A spin glass with unequal bonds on the square lattice, repeating every 16 sites

The infinite square lattice consists of the integer points (x, y), with metric R² = x² + y². Spins σ = ±1 have H = −Σ J σσ′, with bonds on the pairs at R² = 1. The couplings have periods (4,0) and (0,4). Counting x from 0 along each row, the rows y = 0 to 3 of a cell are abcd, efgh, ijkl, mnop. Two letters name a bond, which may cross into the next cell. Unless listed, J = 1.

Sample 1: J = −1 on cd, dp; J = −2 on cg; J = 2 on ab, ad, am, co, ei, il, jk, jn, lp, no; J = −3 on im; J = 3 on ae, eh, gh, ij, kl.
Sample 2: J = −1 on cd, co, gk, op; J = −2 on ef, ij; J = 2 on am, bf, dp, hl; J = −3 on ae, fg, jk, jn; J = 3 on bc, fj, no.
Sample 3: J = −1 on am, jn, lp, mn; J = 2 on ae, cd, fj, gh, gk, ij; J = −3 on co, ei, il, im, jk; J = 3 on bc, dh, eh, fg, hl, no.
Sample 4: J = −1 on bf, eh, ei, fg, gk, jn, kl, mp; J = −2 on ab, dh, fj, jk; J = 2 on dp, mn; J = −3 on op; J = 3 on am, ef, hl, ij, im, no.

Bound each sample's ground-state energy per cell, E₀, over all configurations of the infinite lattice.

Per cell, E = −S + 2W, where S is the sum of the strengths |J|, and W is that sum over the broken (positive) terms. A loop with a negative product of J is frustrated: it must break a bond. If such loops are weighted so that those through each term add to at most its strength, their total weight is at most W. Those tried here repeat no letter, and loops must close in the infinite lattice.

Sample 1 has S = 55. Its shortest candidates have 4 terms (adpm, bcgf, ijnm, ilpm), and the best weights give W ≥ 3. Breaking bc, mn, mp in every cell would pay for these, but gives abnjim no break. Allowing up to 6 terms (16 candidates) gives 4.
The certificate puts weight 1 on adpm, bcgf, ijnm, abnjim. So E₀ ≥ −55 + 2·4 = −47.
Setting σ = +1 only on c, m, and reversing all spins with each step of (0,4), breaks bc, bn, mn, mp, so W = 4 and E₀ = −47. The shortest loops proved 75% of W. A ground state can break terms with spare strength only at zero density, and here these are ab, ad, ae, cd, cg, co, dh, ef, eh, ei, fj, gh, gk, hl, ij, il, im, jk, kl, ko, lp, no, op.

Sample 2 has S = 52. Its shortest candidates have 4 terms (adhe, bcgf, bcon, cdhg, cdpo, fgkj, ghlk, klpo), and the best weights give W ≥ 5. Breaking ad, cg, co, gk, ko in every cell would pay for these, but gives aehdpm no break. Allowing up to 6, 8 terms (20, 76 candidates) gives 5, 6.
The certificate puts weight 1 on bcgf, bcon, fgkj, klpo, aeilhdpm, adcbfghe. So E₀ ≥ −52 + 2·6 = −40.
Setting σ = +1 only on a, b, d, f, j, and reversing all spins with each step of (0,4), breaks bc, dh, gk, op, so W = 6 and E₀ = −40. The shortest loops proved 83% of W. Strength is spare on ab, ae, am, dp, ef, fj, hl, ij, im, jk, jn, mn, no.

Sample 3 has S = 60. Its shortest candidates have 4 terms (adpm, bcon, cdpo, efji, fgkj, ijnm, ilpm, klpo), and the best weights give W ≥ 6.
The certificate puts weight 2 on fgkj; 1 on bcon, cdpo, ijnm, ilpm. So E₀ ≥ −60 + 2·6 = −48.
Setting σ = +1 only on i, j, and reversing all spins with each step of (0,4), breaks bn, dp, fj, lp, mn, so W = 6 and E₀ = −48. Strength is spare on ab, ad, ae, am, bc, bf, cd, cg, co, dh, ef, eh, ei, fg, gh, hl, ij, il, im, jk, kl, ko, no.

Sample 4 has S = 52. Its shortest candidates have 4 terms (abnm, adpm, cdhg, cdpo, ijnm, ilpm), and the best weights give W ≥ 4.
The certificate puts weight 1 on abnm, adpm, cdhg, ijnm. So E₀ ≥ −52 + 2·4 = −44.
Setting σ = −1 only on a, d, e, f, k, n, o, and reversing all spins with each step of (0,4), breaks cd, mn, mp, so W = 4 and E₀ = −44. Strength is spare on ab, ae, am, bc, bf, co, dh, dp, ef, eh, ei, fg, fj, gk, hl, ij, il, im, jk, kl, ko, lp, no, op.

All this took 0.2 s, with the cell's loops already listed.